Vibrational levels v = 0 to 6 of ¹⁰⁷Ag⁶⁵Cu

The ¹Σ⁺ state of ¹⁰⁷Ag⁶⁵Cu, not rotating, is modelled in cm⁻¹ on the whole line by

H = −0.8179 d²/dx² + V, V = 13660y² − 200y³ + 1300y⁴ − 700y⁵, y = 1 − e⁻ˣ < 1.

Here x = 1.4(r − 2.415) for a bond length r in Å, and the reduced mass 40.395 u gives the kinetic coefficient K = 0.8179. V was fitted to CCSD(T)/def2-TZVPP energies from 2.21 to 2.78 Å (rms error 0.9 cm⁻¹ about its unrounded minimum) and made to keep a single well outside that range; the rounded numbers define H.

Enclose the eigenvalues E₀ < … < E₆. Could a single Morse curve have these 7 levels? All claims are about this model, not about experiment.

Bounds, including derived ones and any figure marked "at least", are rounded outwards (lower ones down, upper ones up). Unless stated otherwise, widths and differences come from the printed numbers.

A lower bound on E₆ from a trial function needs one on E₇ first. The Morse curve M = 13770(y − 0.0004)² − 4 lies under V, since V − M ≈ 3.998 + 11.02y − 110y² − 200y³ + 1300y⁴ − 700y⁵ is never negative for y ≤ 1 (Sturm's theorem). Its levels, 212.1648(v + ½) − 0.8179(v + ½)² − 4, are lower bounds by the min–max principle: E₀ ≥ 101.8, E₁ ≥ 312.4, E₂ ≥ 521.3, E₃ ≥ 728.5, E₄ ≥ 934.1, E₅ ≥ 1138.1, E₆ ≥ 1340.5 and E₇ ≥ 1541.2.

As trial functions take φ_v = exp(−(129.23 − v)x − 129.8e⁻ˣ) L_v^(258.46 − 2v)(259.6e⁻ˣ), with L a Laguerre polynomial. They are the eigenfunctions of a Morse curve close to 13780(y − 0.000539)², and their mean energies ε and variances σ² are rational. Kato's inequalities, ε − σ²/(β − ε) ≤ E_v ≤ ε + σ²/(ε − α) for E_(v−1) ≤ α < ε < β ≤ E_(v+1), pass each level's best bound so far to its neighbour. Going down, the first step is 1343.43126 − 6.2965/(1541.2 − 1343.43126) for E₆. Going up from E₀ ≤ 105.5540, the first step is 315.51022 + 1.702/209.95622 for E₁.

v | ε | σ² | lower | upper
0 | 105.55399 | 0.8244 | 105.5500 | 105.5540
1 | 315.51022 | 1.702 | 315.5020 | 315.5184
2 | 524.01712 | 2.1069 | 524.0069 | 524.0273
3 | 731.06859 | 2.2088 | 731.0578 | 731.0793
4 | 936.65867 | 2.4498 | 936.6466 | 936.6706
5 | 1140.78148 | 3.5139 | 1140.7641 | 1140.7987
6 | 1343.43126 | 6.2965 | 1343.3994 | 1343.4624

Lehmann's method uses all functions at once: if (H − λ)(H − 1541.2) is negative on a j-dimensional space, at least j levels lie between λ and 1541.2, and as at most 7 lie below that, E_(7−j) > λ. Take exp(−(123.23 + k)x − 129.8e⁻ˣ) for k = 0, …, N − 1, which span φ₀ to φ₆ at N = 7. With Ritz values from above, the widths for some of the levels, in parts per million of the fundamental (210.0 cm⁻¹), are as follows. The first row is the table above, and the others are taken before rounding. Only the first row's time includes optimizing the exponents.

functions | E₀ | E₁ | E₃ | E₄ | E₅ | E₆ | time
one each | 19 | 78 | 100 | 110 | 160 | 300 | 600 ms
N = 7 | <0.001 | 0.020 | 3.7 | 11 | 33 | 140 | 9 ms
N = 11 | <0.001 | <0.001 | <0.001 | <0.001 | 0.0031 | 0.21 | 10 ms
N = 15 | <0.001 | <0.001 | <0.001 | <0.001 | <0.001 | <0.001 | 20 ms

For v = 3, ε is provably below E_v (by 0.00048), so the mean alone would have been a false upper bound. The best of these enclosures for ¹⁰⁷Ag⁶⁵Cu, rounded outwards, are:

v | E_v | E_v − 2E_(v−1) + E_(v−2)
0 | [105.55084, 105.55085] | –
1 | [315.50854, 315.50855] | –
2 | [524.01688, 524.01689] | [−1.44938, −1.44934]
3 | [731.06907, 731.06908] | [−1.45617, −1.45613]
4 | [936.65850, 936.65851] | [−1.46278, −1.46274]
5 | [1140.77872, 1140.77873] | [−1.46923, −1.46919]
6 | [1343.42345, 1343.42346] | [−1.47551, −1.47547]

A Morse spectrum has equal second differences, so these levels are not one. Extrapolating it from the lowest three gives 15E₂ − 24E₁ + 10E₀ for v = 6. That lies in [1343.55640, 1343.55689], and is too high by at least 0.13 cm⁻¹.

Gaps and ratios use the printed bounds unless stated. Intermediate decimals and uncertified values are each rounded from full precision.